Temple and Schur bounds for Ni₄Cu as a bow tie

Site 1 is Cu²⁺ (s = 1/2); sites 2, 3, 4, 5 are Ni²⁺ (s = 1). H = Σ J Sᵢ·Sⱼ over 6 bonds (model values, cm⁻¹):
J = 44 on 1–3
J = 40 on 1–2, 1–4, 1–5
J = 10 on 2–3, 4–5
Bound E(S), the lowest energy of total spin S, and find the ground state's spin.

Bounds are rounded outwards (lower ones down, upper ones up), and the squared elements w and the terms of Schur's sum are rounded up. Errors and differences come from the printed numbers.

With S(…) summing spins, H is H₀ = 10 S₂·S₃ + 10 S₄·S₅ + 40 S₁·S(2,3,4,5) plus V = 4 S₁·S₃. If S(2,3), S(4,5) and S(2,3,4,5) have spins a, b and c, H₀ has Kambe's levels ε = 5 a(a+1) + 5 b(b+1) − 20 c(c+1) + 20 S(S+1) − 55. Also 4 S₁·S₃ ≥ −4×(1/2)×(1 + 1) = −4.

By Weyl, a sector's nth level is at least its nth ε − 4; ρ is this bound for n = 2. Its first Kambe state has ⟨H⟩ = η ≥ E, where each bond of V adds J × projection factors × the dot product of the groups it joins. V's squared elements w to other states follow from 6j symbols, and only nonzero ones are listed. Temple gives E ≥ η − Σw/(ρ − η) if η < ρ. The Schur complement gives E ≥ L if L < ρ and Σ w/(ε − 4 − L) ≤ η − L.

S = 7/2, 4 multiplets: (a, b, c) = (2, 2, 4) at ε = −80, (1, 2, 3) at 60, (2, 1, 3) at 60, (2, 2, 3) at 80.
  η = −80 + 4×(1/4)×(−5/2) = −82.5, and ρ = 56.
  To (1, 2, 3) at 60: w = 4²×9/32 = 4.5
  To (2, 2, 3) at 80: w = 4²×9/64 = 2.25
  Temple: E ≥ −82.5 − 6.75/138.5 ≥ −82.5488.
  Schur: L = −82.5467 works, as 4.5/138.5467 + 2.25/158.5467 ≤ 0.03249 + 0.0142 = 0.04669 ≤ 0.0467.

S = 3/2, 12 multiplets: (a, b, c) = (1, 1, 2) at ε = −80, (0, 2, 2) at −70, (2, 0, 2) at −70, (1, 2, 2) at −60, …
  η = −80 + 4×(1/4)×(−3/2) = −81.5, and ρ = −74.
  To (2, 1, 2) at −60: w = 4²×3/64 = 0.75
  To (0, 1, 1) at −10: w = 4²×5/12 < 6.667
  To (1, 1, 1) at 0: w = 4²×5/64 = 1.25
  To (2, 1, 1) at 20: w = 4²×1/192 < 0.08334
  Temple: E ≥ −81.5 − 8.75034/7.5 ≥ −82.6668.
  Schur: L = −81.658 works, as 0.75/17.658 + 6.667/67.658 + 1.25/77.658 + 0.08334/97.658 ≤ 0.04248 + 0.09854 + 0.0161 + 0.00086 = 0.15798 ≤ 0.158.

S = 5/2, 9 multiplets: (a, b, c) = (1, 2, 3) at ε = −80, (2, 1, 3) at −80, (2, 2, 3) at −60, (1, 1, 2) at 20, …
  η = −80 + 4×(1/6)×(−2) = −244/3, between −81.33334 and −81.33333. The lowest ε is degenerate, so Weyl's E ≥ −84 stands.

Diagonalization certifies −82.54526 ≤ E(7/2) ≤ −82.54525. Errors from that upper end, relative to η − E ≈ −82.5 + 82.54525 = 0.04525, with Schur and Ritz keeping the lowest Kambe states exactly:
  Weyl: ≥ −84 (3215%)
  Temple: ≥ −82.5488 (7.8%)
  1 state: ≥ −82.5467 (3.2%), ≤ −82.5 (100%)
  3 states: ≥ −82.54574 (1.1%), ≤ −82.5313 (31%)
With the true second level, about 61.0, in place of ρ, Temple's formula would give −82.5 − 6.75/143.5 ≈ −82.5470, an error of 3.9%.

For other spins Weyl gives E(1/2) ≥ −74 from (0, 1, 1), E(9/2) ≥ 96 from (2, 2, 4). That leaves S = 5/2 and 7/2 open. With every sector diagonalized, E(5/2) ≤ −82.7244 and any other spin has E ≥ −82.54526, so 5/2 is lowest, by at least 0.17914 cm⁻¹.